Young-diagram inequalities for an SU(4) strip with three sites and one square per cell

For each n ∈ ℤ, the sites aₙ, bₙ and cₙ have four states (colours), P swaps two sites, and

H = Σₙ [P(aₙ, bₙ) + P(cₙ, aₙ₊₁) + P(aₙ, aₙ₊₁) + P(bₙ, cₙ)].

Bound the ground-state energy per cell, e, in exact rationals.

Bounds and percentage ranges are rounded outwards (lower ends down, upper ends up). The gap and percentages come from the printed bounds.

Averaged over n, let x = ⟨P(aₙ, bₙ) + P(cₙ, aₙ₊₁)⟩/2, y = ⟨P(aₙ, aₙ₊₁)⟩ and z = ⟨P(bₙ, cₙ)⟩, so that e = 2x + y + z. A block here is two groups of sites, with one coupling inside each and one between them. The sum P(A) of all swaps in a group equals Σ(column − row) over the boxes of its Young diagram, which has at most four rows and is written by row lengths. The swaps across are P(A; B) = P(A ∪ B) − P(A) − P(B), and α⊗β → γ gives the diagrams of A, B and A ∪ B. A block's lowest level, averaged over its images under the lattice's symmetries, is a linear inequality on the means, and a linear program combines these.

Single bonds give x ≥ −1, y ≥ −1 and z ≥ −1, so e ≥ −2 − 1 − 1 = −4. Such blocks of three or four gain nothing in x, y and z alone.

Blocks of five sites:
- P(a₁, c₁, b₂, a₃; a₂) is least for [211]⊗[1] → [2111], at −5 + 2 = −3, so x + y ≥ −3/2 (the last optimum had −2).
Then e = x + (x + y) + z ≥ −1 − 3/2 − 1 = −7/2 = −3.5. An optimal point is x = −1, y = −1/2, z = −1. Such blocks of six gain nothing in x, y and z alone.

Bring in the uncoupled p = ⟨P(aₙ, cₙ) + P(bₙ, aₙ₊₁)⟩/2, which must cancel in the end:
- P(a₁, b₁, c₁, b₂, a₃; a₂) is least for [221]⊗[1] → [2211], at −5 + 2 = −3, tied with [311]⊗[1] → [3111], so 2x + 2y + p ≥ −3.
- 2P(a₁, c₁; b₁) − P(a₁, c₁) is least for [11]⊗[1] → [111], at 2(−3 + 1) − (−1) = −3, tied with [2]⊗[1] → [21], so 2x + 2z − p ≥ −3.
Then e = (1/2)(2x + 2y + p) + (1/2)(2x + 2z − p) ≥ −3/2 − 3/2 = −3. An optimal point is x = −1/2, y = −1, z = −1, p = 0.

All two-group blocks of up to six among seven consecutive sites (ordered a₁, b₁, c₁, a₂, …), with 12 unknowns, stay at −3. The uncoupled p was picked with hindsight, by trying subsets of the means in this program's certificate.

From above, take products of antisymmetrized blocks. A swap is −1 inside one, and between blocks its mean is the chance of equal colours. Periods of 1, 2, 3 and 4 cells were searched.
- Single sites, repeated every two cells: give colour 1 to a₁, c₁, b₂ and colour 2 to b₁, a₂, c₂. Then x = 0, y = 0 and z = 0, so e ≤ 0.
- Pairs, repeated every two cells: antisymmetrize a₁b₁ in colours {1, 2}, c₁a₂ in colours {3, 4} and b₂c₂ in colours {1, 2}. Then x = (−2×1 + 0 + 1/2)/4 = −3/8, y = 0 and z = (0 − 1)/2 = −1/2, so e ≤ −5/4 = −1.25.
- Up to four sites, repeated every two cells: antisymmetrize a₁b₁c₁a₂ in a singlet and b₂c₂ in colours {1, 2}. Then x = (−2×1 + 2×1/4)/4 = −3/8, y = (−1 + 1/4)/2 = −3/8 and z = −1, so e ≤ −17/8 = −2.125.

Numerically, weighted clusters of 8 sites certify e ≥ −2.754 (1 s for the best cluster tried), and a matrix-product state of bond dimension 32 certifies e ≤ −2.552 (6 s). The gap between the rational bounds −3 and −17/8 is 0.875, about 25% of the best upper bound's depth below the infinite-temperature energy of 1. By the numerical bounds, the rational lower bound's own error is 28 to 52% of that gap.

The matrix-product state has x = −0.659, y = −0.321, z = −0.914 and p = −0.388 (uncertified). Its excess over −3, which includes its own error, is the sum of each inequality's slack times its multiplier:

inequality | slack | multiplier | product
2x + 2y + p ≥ −3 | 0.652 | 1/2 | 0.326
2x + 2z − p ≥ −3 | 0.242 | 1/2 | 0.121

These products, from the rounded means, add up to 0.447.